Quantum Max Cut on a graph with 6 vertices and 10 edges, with weights

On 6 qubits, hᵢⱼ = (1 − SWAPᵢⱼ)/2 projects on a singlet. Bound the top eigenvalue λ of Σ w hᵢⱼ over the 10 edges:
w = 3 on 1–2, 1–4, 2–3, 3–4
w = 2 on 2–4, 2–5, 2–6, 4–5, 4–6, 5–6

Bounds are rounded outwards (lower ones down, upper ones up). Percentages come from the printed bounds, and the share of λ that the matching achieves is rounded down.

Any state's score bounds λ from below. A maximum cut, {1,3,5,6} | {2,4}, misses 2–4, 5–6, and scores 20/2 as a product state. Singlets on the matching 1–4, 2–3, 5–6 leave 1/4 on the other edges, and score 8 + 16/4 = 12.

From above, a star of d edges has Σh ≤ (d+1)/2, so the positive parts of 2⟨h⟩ − 1 form a fractional matching. Its dual, yᵢ + yⱼ ≥ w with y = 3 on {2,4} and 2 on {5} (0 elsewhere), gives λ ≤ (24 + 8)/2 = 16.

Squares of Hermitian operators are nonnegative, and expand by h² = h and {hᵢⱼ, hᵢₖ} = (hᵢⱼ + hᵢₖ − hⱼₖ)/2. Images are under the 8 symmetries generated by (1 3), (5 6) and (2 4).
  (7 − 4(h₁₂ + h₂₃ + h₂₄) − (h₂₅ + h₂₆))² = 49 − 20(h₁₂ + h₂₃ + h₂₄) − 6.5(h₂₅ + h₂₆) − 8(h₁₃ + h₁₄ + h₃₄) − 2(h₁₅ + h₁₆ + h₃₅ + h₃₆ + h₄₅ + h₄₆) − 0.5h₅₆, weight 7, 2 images
  (9 − 5(h₁₂ + h₂₃) − 6h₂₄ − 2(h₂₅ + h₂₆))² = 81 − 27.5(h₁₂ + h₂₃) − 30h₂₄ − 14(h₂₅ + h₂₆) − 12.5h₁₃ − 15(h₁₄ + h₃₄) − 5(h₁₅ + h₁₆ + h₃₅ + h₃₆) − 6(h₄₅ + h₄₆) − 2h₅₆, weight 3, 2 images
  (3 − 2(h₂₅ + h₂₆ + h₅₆))² = 9 − 6(h₂₅ + h₂₆ + h₅₆), weight 16, 2 images
The weighted sum is ≥ 0, with constant 2×7×49 + 2×3×81 + 2×16×9 = 1460. Dropping non-edges, each coefficient of −h should reach 108w:
  1–2, 1–4, 2–3, 3–4: 7×20 + 7×8 + 3×27.5 + 3×15 = 323.5, short by 0.5 each
  2–4: 2×7×20 + 2×3×30 = 460
  2–5, 2–6, 4–5, 4–6: 7×6.5 + 7×2 + 3×14 + 3×6 + 16×6 = 215.5, short by 0.5 each
  5–6: 2×7×0.5 + 2×3×2 + 2×16×6 = 211, short by 5
Since h ≤ 1, λ ≤ (1460 + 9)/108 < 13.6019.

Diagonalization certifies 12.99999 ≤ λ ≤ 13.00001. Measured from the lower end, the stars are 23% off and these squares 4.6%. At level k of a hierarchy, a semidefinite program finds the best sum of squares of degree-k polynomials in Paulis or swaps:
  Pauli level 1 (6 moments): λ ≤ 18.0001, 38% off
  swap level 1 (18 moments): λ ≤ 13.00001, <0.001% off
  Pauli level 2 (18 moments): λ ≤ 13.00001, <0.001% off
  swap level 2 (23 moments, 0.1 s): λ ≤ 13.00001, <0.001% off

Total spin 3 scores 0. For each lower total spin S, the top eigenvalue, and its bound from swap level 1 with ⟨hS²⟩ = S(S+1)⟨h⟩ imposed:
  S = 2, irrep [5,1], dimension 6 − 1 = 5: x/2 ≈ 7.646, where x² − 20x + 72 = 0; bound 7.646
  S = 1, irrep [4,2], dimension 15 − 6 = 9: x/2 ≈ 12.585, where x³ − 50x² + 768x − 3600 = 0; bound 12.595
  S = 0, irrep [3,3], dimension 20 − 15 = 5: 13; bound 13.001
Only S = 0 has a bound reaching λ.

By the printed squares alone, the matching achieves 12/13.6019 ≥ 88.2% of λ.